How low can the lattice energy of rigid-ion K₂SrF₄ be, over all crystal structures?

Ions are modelled as classical hard spheres with central point charges: K⁺ of radius 1.4 Å, Sr²⁺ of radius 1.2 Å and F⁻ of radius 1.35 Å. Two ions that don't overlap have the energy Z_i Z_j/r, with r in Å, so the unit is e²/(4πε₀ Å), about 14.4 eV. The radii only define a model, which needn't reproduce a real compound. Bound E₀, the infimum of the Ewald energy per formula unit over all periodic arrangements with the composition K₂SrF₄, at any density and with any cell.

Bounds are rounded outwards (lower ones down, upper ones up), and the separate crystals' energies up. Gaps come from the printed bounds, as does the final percentage saved, which is rounded up.

Onsager spreads each charge over its ion's surface. By Newton's theorem no pair energy changes, and the total with the self-energies Z²/(2R) is a nonnegative field energy. So E₀ ≥ −(2/1.4 + 4/1.2 + 4/1.35)/2 ≈ −(1.4286 + 3.3333 + 2.963)/2 ≥ −3.863. Shells of like sign may overlap, since that only lowers their repulsion. So the cations' shells can grow by δ if the anions' shrink by δ. The best δ solves 2/(1.4 + δ)² + 4/(1.2 + δ)² = 4/(1.35 − δ)², and δ = 0.18 gives E₀ ≥ −(2/1.58 + 4/1.38 + 4/1.17)/2 ≈ −(1.2658 + 2.8986 + 3.4188)/2 ≥ −3.792.

The contact distances are K–K 2.8, K–Sr 2.6, K–F 2.75, Sr–Sr 2.4, Sr–F 2.55, F–F 2.7, and the radius ratios are 1.04 and 0.89. Each structure type (or its antitype) below has its free parameters tuned within a range and is shrunk until ions touch. Only the nearest shells are listed.
type | F around K | F around Sr | touching, to 0.5% | volume (Å³) | E, at most
spinel | 6 at 2.75, 2 at 4.76 | 4 at 2.56, 12 at 4.69 | K–F, Sr–F | 179 | −3.008
K₂NiF₄ (c/a = 2.89) | 1 at 2.76, 4 at 3.28 | 6 at 2.55, 16 at 5.70 | K–F, Sr–F | 192 | −2.995
The first is Fd-3m (origin choice 1) with a = 11.26, Sr at (0, 0, 0), K at (5/8, 5/8, 5/8), F at (0.381, 0.381, 0.381). Separate crystals, 2 KF (CsCl type, −0.6409 each) + SrF₂ (fluorite type, −1.9759), give −3.257, which is lower.
The spinel type lies 0.784 above the better smearing bound. No shells overlap in it, so all of that is field energy.

More generally, replace each pair energy by a smooth h_ij(r) that is no larger beyond contact. If the matrix of Fourier transforms ĥ_ij(k) is positive semidefinite, the sum of h over all pairs and self-pairs is a sum of squares over k, so E₀ ≥ −[2h_KK(0) + h_SrSr(0) + 4h_FF(0)]/2. A semidefinite program takes h_ij as a Gaussian-smoothed pair energy plus a polynomial in r² times a Gaussian, and interval arithmetic verifies it. Its dual is the relaxed optimum, a set of neighbour shells (uncertified, and counted only above 0.02 neighbours) that no crystal need have. Gaps are relative to the best lattice energy found.
method | F touching K | F touching Sr | h_KK(0), h_SrSr(0), h_FF(0) | lower bound | gap | seconds (per Gaussian width)
ionic radii | – | – | 0.714, 3.333, 0.741 | −3.863 | 19% | –
shifted radii | – | – | 0.6329, 2.8986, 0.8547 | −3.792 | 16% | –
degree 3 | 6.1 | 13.9 | 0.6067, 2.7084, 0.7465 | −3.454 | 6.0% | 1.7
degree 7 | 5.83 | 12.7 | 0.577, 2.628, 0.752 | −3.395 | 4.2% | 2.0
degree 15 | 5.63 | 12.5 | 0.573, 2.619, 0.752 | −3.387 | 4.0% | 2.8
degree 23 | 5.63 | 12.5 | 0.5728, 2.6182, 0.7522 | −3.387 | 4.0% | 5.5
So −3.387 ≤ E₀ ≤ −3.257.

nearest shells | relaxed optimum | spinel type
K around K | 0.14 at 4.03, 4.97 at 5.52 | 6 at 3.98, 12 at 6.90
Sr around K | 4.83 at 3.78, 1.86 at 5.29 | 6 at 4.67, 8 at 7.32
F around K | 5.63 at 2.75, 15.7 at 5.14 | 6 at 2.75, 2 at 4.76
Sr around Sr | 7.02 at 3.53, 7.74 at 5.06 | 4 at 4.88, 12 at 7.96
F around Sr | 12.5 at 2.55, 35.3 at 4.90 | 4 at 2.56, 12 at 4.69
F around F | 9.5 at 3.09, 17.1 at 4.71 | 3 at 3.79, 6 at 3.98
Without the hard cores between like charges, the gap grows by less than a hundredth of itself.

So forming K₂SrF₄ from the separate crystals above can save at most 4.0% of their lattice energy.